The Hartree–Fock weight in IBr, from energy moments

IBr has a bond of 2.50 Å, with z pointing from I to Br. Ĥ is the Coulomb Hamiltonian of 10 electrons (50 more are frozen) in 8 orbitals: 12σ² 6π⁴ 7π⁴ of Hartree–Fock (RHF) in def2-TZVP (whose core potential replaces a further 28 electrons, not counted in the labels), and the span of their 3 most occupied MP2 natural virtuals. Its rounded integrals define a finite-basis problem, not the continuum one. Energies are in mEh, with totals counted from E(RHF) = −2869.082 Eh. The Fock levels are 12σ −498, 6π −472, 7π −380, 13σ 47 and 8π 413. Percentages are uncertified weights of vectors in excitations i → a of the RHF determinant (only the largest are listed).

ψ is the lowest of 326 ¹A₁ states (in C₂v), with energy E₀. Bound w = |⟨Φ|ψ⟩|², for the RHF determinant Φ, from its Lanczos coefficients a_k (diagonal) and b_k, which encode its energy moments, and a sharp floor under the second level. Bounds are rounded outwards. Widths are taken from the printed bounds; other table entries, intermediate steps and diagnostics use unrounded values.

As exceptions, (V/D)², the share of the variance and the share of the slack come from the printed numbers.

The second ¹A₁ level (74% 7π² → 13σ²), rounded down, is β = 269. A verified Cholesky factorization of Ĥ − β plus a rank-one term proves that only ψ lies below it (this step needs the whole matrix, and is not timed below). So w is Φ's whole weight below 269. These are the heaviest excitations in ψ, each with the norm V and mean energy D of its part of ĤΦ, and the first-order weight (V/D)² (all uncertified):
excitation | coupling V | energy D | (V/D)² | weight in ψ
12σ² → 13σ² | 100 | 625 | 0.026 | 0.017
12σ 7π → 13σ 8π | 125 | 1023 | 0.015 | 0.011
6π² → 8π² | 91 | 1352 | 0.0045 | 0.0038
7π² → 8π² | 75 | 1225 | 0.0037 | 0.0024
7π² → 13σ² | 24 | 377 | 0.0041 | 0.0021

Their V² make up 87% of the variance, b₁² = 215.07². With a₁ = 0, Cantelli's inequality gives w ≥ 269²/(269² + 215.07²) ≈ 0.610. Next, a₂ = 1208.98, so the Ritz values are 604.49 ∓ √(604.49² + 215.07²) = −37.12 and 1246.10. As E₀ is below the first, averaging (Ĥ − 1246.10)² in Φ gives w ≤ (215.07² + 1246.10²)/1283.22² ≈ 0.972 (Gauss). For the other side, the pivots of the Lanczos matrix minus β start from d₁ = −269, with d₂ = 1208.98 − 269 + 215.07²/269 = 1111.9. Closing the chain with a* = β + b₂²/d₂ = 269 + 440.61²/1111.9 = 443.6 makes β an eigenvalue, with the levels −53.1, 269 and 1436.7 (Gauss–Radau) and the lowest eigenvector (1, −0.2469, 0.2190). No spectrum with these moments has less weight below β (Chebyshev–Markov–Stieltjes), so w ≥ 1/(1 + 0.2469² + 0.2190²) ≈ 0.901.

Repeating this for 9 steps (0.6 ms to find a_k and b_k), the lowest levels also enclose E₀ (Lehmann, Ritz). The last column uses the uncertified w = 0.96012:
k | a_k | b_k | d_k | a* | E₀ ≥ | E₀ ≤ | w ≥ | w ≤ | width/(1 − w)
1 | 0 | 215 | −269 | 97 | −172.0 | 0 | 0.610 | 1 | 9.8
2 | 1209 | 441 | 1112 | 444 | −53.1 | −37.1 | 0.901 | 0.972 | 1.8
3 | 1934 | 910 | 1491 | 824 | −43.6 | −40.1 | 0.946 | 0.965 | 0.48
4 | 2108 | 1048 | 1284 | 1124 | −42.1 | −41.0 | 0.9549 | 0.9619 | 0.18
5 | 2745 | 942 | 1621 | 817 | −41.49 | −41.25 | 0.9587 | 0.9607 | 0.050
6 | 2434 | 1047 | 1618 | 946 | −41.365 | −41.306 | 0.95983 | 0.96039 | 0.014
7 | 1859 | 820 | 913 | 1007 | −41.343 | −41.325 | 0.96004 | 0.96024 | 0.0050
8 | 2131 | 1197 | 1125 | 1544 | −41.3380 | −41.3313 | 0.960103 | 0.960186 | 0.0021
9 | 2314 | 1133 | 771 | 1935 | −41.3371 | −41.3345 | 0.960114 | 0.960150 | 0.00090

At k = 3, 74% of the slack is in the lower bound, whose spectrum puts 0.025 at 269. The true second level has no weight, and the heaviest excited levels have 0.0080 at 612 (53% 12σ² → 13σ²), 0.0067 at 949 (44% 12σ 7π → 13σ 8π) and 0.0061 at 1331 (29% 12σ² → 8π²), uncertified. Lowering β to 114 or 21 would leave w ≥ 0.906 or 0.714. Knowing E₀ = −41.34 would give Eckart's w ≥ 269/310.34 ≈ 0.866, and Gordon's w ≤ 1/(1 + (41.34/215.07)²) ≈ 0.965, and then [0.9517, 0.9614] at k = 2, [0.9581, 0.9605] at k = 3 and [0.95954, 0.96024] at k = 4.

Varying I–Br, with new orbitals each time:
I–Br | b₁ | a₂ | b₂ | β | w ≥ (Cantelli) | w at k = 2 | w later | heaviest excitation
2.20 Å | 224 | 1348 | 404 | 417 | 0.775 | [0.946, 0.975] | [0.9661, 0.9710] at k = 3 | 1.1% 12σ 7π → 13σ 8π
2.50 Å | 215 | 1209 | 441 | 269 | 0.610 | [0.901, 0.972] | [0.9587, 0.9607] at k = 5 | 1.7% 12σ² → 13σ²
2.90 Å | 202 | 1033 | 510 | 112 | 0.235 | [0.675, 0.966] | [0.9273, 0.9298] at k = 7 | 5.2% 12σ² → 13σ²
3.40 Å | 192 | 873 | 598 | −4 | none | [0.057, 0.958] | [0.8309, 0.8334] at k = 11 | 15% 12σ² → 13σ²

So w falls at each step from 2.20 Å to 3.40 Å.